The Hartree–Fock weight in peracetic acid, from energy moments

Peracetic acid, C₂H₄O₃, has the SMILES CC(=O)OO, whose order numbers its heavy atoms. The conformer taken has these (x, y, z) in Å: C1 (−0.02, −0.33, 1.27), C2 (0.02, 0.27, −0.11), O3 (0.19, 1.44, −0.40), O4 (−0.14, −0.68, −1.06), O5 (−0.06, −0.12, −2.38), H on C1 (−0.20, 0.47, 1.99), H on C1 (−0.81, −1.09, 1.34), H on C1 (0.94, −0.81, 1.49), H on O5 (0.08, 0.84, −2.15). Ĥ is the Coulomb Hamiltonian of 30 electrons (10 more are frozen) in 16 orbitals: 6a² 7a² 8a² 9a² 10a² 11a² 12a² 13a² 14a² 15a² 16a² 17a² 18a² 19a² 20a² of Hartree–Fock (RHF) in cc-pVDZ, and the lowest of the 9 virtual combinations closest to the STO-3G space. Its rounded integrals define a finite-basis problem, not the continuum one. Energies are in mEh, with totals counted from E(RHF) = −302.585 Eh. The Fock levels are 6a −1539 (45% on O4), 7a −1408 (57% on O3), 8a −1261 (44% on O5), 9a −1031 (45% on C1), 10a −834 (41% on O4), 11a −736 (39% on O3), 12a −695 (39% on O4), 13a −694 (28% on O4), 14a −613 (34% on O5), 15a −605 (37% on C1), 16a −586 (44% on O4), 17a −570, 18a −534 (41% on O3), 19a −482 (71% on O3), 20a −467 (40% on O4) and 21a 225 (61% on C2). Percentages are uncertified weights of orbitals on atoms and, below, of vectors in excitations i → a of the RHF determinant (only the largest are listed).

ψ is the lowest of 136 ¹A states (in C₁), with energy E₀. Bound w = |⟨Φ|ψ⟩|², for the RHF determinant Φ, from its Lanczos coefficients a_k (diagonal) and b_k, which encode its energy moments, and a sharp floor under the second level. Bounds are rounded outwards. Widths are taken from the printed bounds; other table entries, intermediate steps and diagnostics use unrounded values.

As exceptions, (V/D)², the share of the variance and the share of the slack come from the printed numbers.

The second ¹A level (90% 19a → 21a), rounded down, is β = 258. A verified Cholesky factorization of Ĥ − β plus a rank-one term proves that only ψ lies below it (this step needs the whole matrix, and is not timed below). So w is Φ's whole weight below 258. These are the heaviest excitations in ψ, each with the norm V and mean energy D of its part of ĤΦ, and the first-order weight (V/D)² (all uncertified):
excitation | coupling V | energy D | (V/D)² | weight in ψ
18a² → 21a² | 75 | 1061 | 0.0050 | 0.0058
18a 20a → 21a² | 57 | 1128 | 0.0026 | 0.0040
12a 18a → 21a² | 51 | 1209 | 0.0018 | 0.0023
20a² → 21a² | 51 | 1149 | 0.0020 | 0.0022
18a → 21a | 0 | – | 0 | 0.0012

Their V² make up 56% of the variance, b₁² = 158.30². With a₁ = 0, Cantelli's inequality gives w ≥ 258²/(258² + 158.30²) ≈ 0.726. Next, a₂ = 1354.29, so the Ritz values are 677.145 ∓ √(677.145² + 158.30²) = −18.26 and 1372.55. As E₀ is below the first, averaging (Ĥ − 1372.55)² in Φ gives w ≤ (158.30² + 1372.55²)/1390.81² ≈ 0.987 (Gauss). For the other side, the pivots of the Lanczos matrix minus β start from d₁ = −258, with d₂ = 1354.29 − 258 + 158.30²/258 = 1193.4. Closing the chain with a* = β + b₂²/d₂ = 258 + 597.73²/1193.4 = 557.4 makes β an eigenvalue, with the levels −32.1, 258 and 1685.8 (Gauss–Radau) and the lowest eigenvector (1, −0.2029, 0.2057). No spectrum with these moments has less weight below β (Chebyshev–Markov–Stieltjes), so w ≥ 1/(1 + 0.2029² + 0.2057²) ≈ 0.922.

Repeating this for 8 steps (0.4 ms to find a_k and b_k), the lowest levels also enclose E₀ (Lehmann, Ritz). The last column uses the uncertified w = 0.97837:
k | a_k | b_k | d_k | a* | E₀ ≥ | E₀ ≤ | w ≥ | w ≤ | width/(1 − w)
1 | 0 | 158 | −258 | 161 | −97.2 | 0 | 0.726 | 1 | 13
2 | 1354 | 598 | 1193 | 557 | −32.2 | −18.2 | 0.922 | 0.987 | 3.0
3 | 2123 | 721 | 1566 | 590 | −22.8 | −20.7 | 0.969 | 0.982 | 0.60
4 | 1511 | 847 | 921 | 1036 | −21.91 | −21.27 | 0.9752 | 0.9800 | 0.22
5 | 2129 | 897 | 1093 | 994 | −21.67 | −21.47 | 0.9770 | 0.9789 | 0.088
6 | 2144 | 556 | 1150 | 527 | −21.563 | −21.531 | 0.97810 | 0.97845 | 0.016
7 | 2261 | 1042 | 1734 | 884 | −21.5444 | −21.5372 | 0.978312 | 0.978401 | 0.0041
8 | 2066 | 823 | 1182 | 831 | −21.5408 | −21.5389 | 0.978358 | 0.978384 | 0.0012

At k = 3, 72% of the slack is in the lower bound, whose spectrum puts 0.016 at 258. The true second level has 2.0×10⁻⁸, and the heaviest excited levels have 0.0038 at 484 (81% 18a → 21a), 0.0041 at 1083 (16% 12a 18a → 21a²) and 0.0027 at 1092 (11% 11a 19a → 21a²), uncertified. Lowering β to 118 or 34 would leave w ≥ 0.943 or 0.801. Knowing E₀ = −21.54 would give Eckart's w ≥ 258/279.54 ≈ 0.922, and Gordon's w ≤ 1/(1 + (21.54/158.30)²) ≈ 0.982, and then [0.9707, 0.9796] at k = 2, [0.9769, 0.9787] at k = 3 and [0.97789, 0.97843] at k = 4.

Varying C2–O3 (moving its two sides rigidly), with new orbitals each time:
C2–O3 | b₁ | a₂ | b₂ | β | w ≥ (Cantelli) | w at k = 2 | w later | heaviest excitation
1.10 Å | 160 | 1472 | 593 | 313 | 0.792 | [0.947, 0.989] | [0.9820, 0.9840] at k = 4 | 0.32% 13a 18a → 21a²
1.22 Å | 158 | 1354 | 598 | 258 | 0.726 | [0.922, 0.987] | [0.9752, 0.9800] at k = 4 | 0.58% 18a² → 21a²
1.40 Å | 149 | 1291 | 584 | 205 | 0.653 | [0.900, 0.988] | [0.9716, 0.9762] at k = 5 | 0.98% 20a² → 21a²
1.60 Å | 132 | 1357 | 526 | 208 | 0.712 | [0.935, 0.991] | [0.9823, 0.9850] at k = 5 | 0.53% 20a² → 21a²
2.00 Å | 124 | 1336 | 509 | 190 | 0.699 | [0.935, 0.992] | [0.9830, 0.9878] at k = 4 | 0.29% 12a 17a → 21a²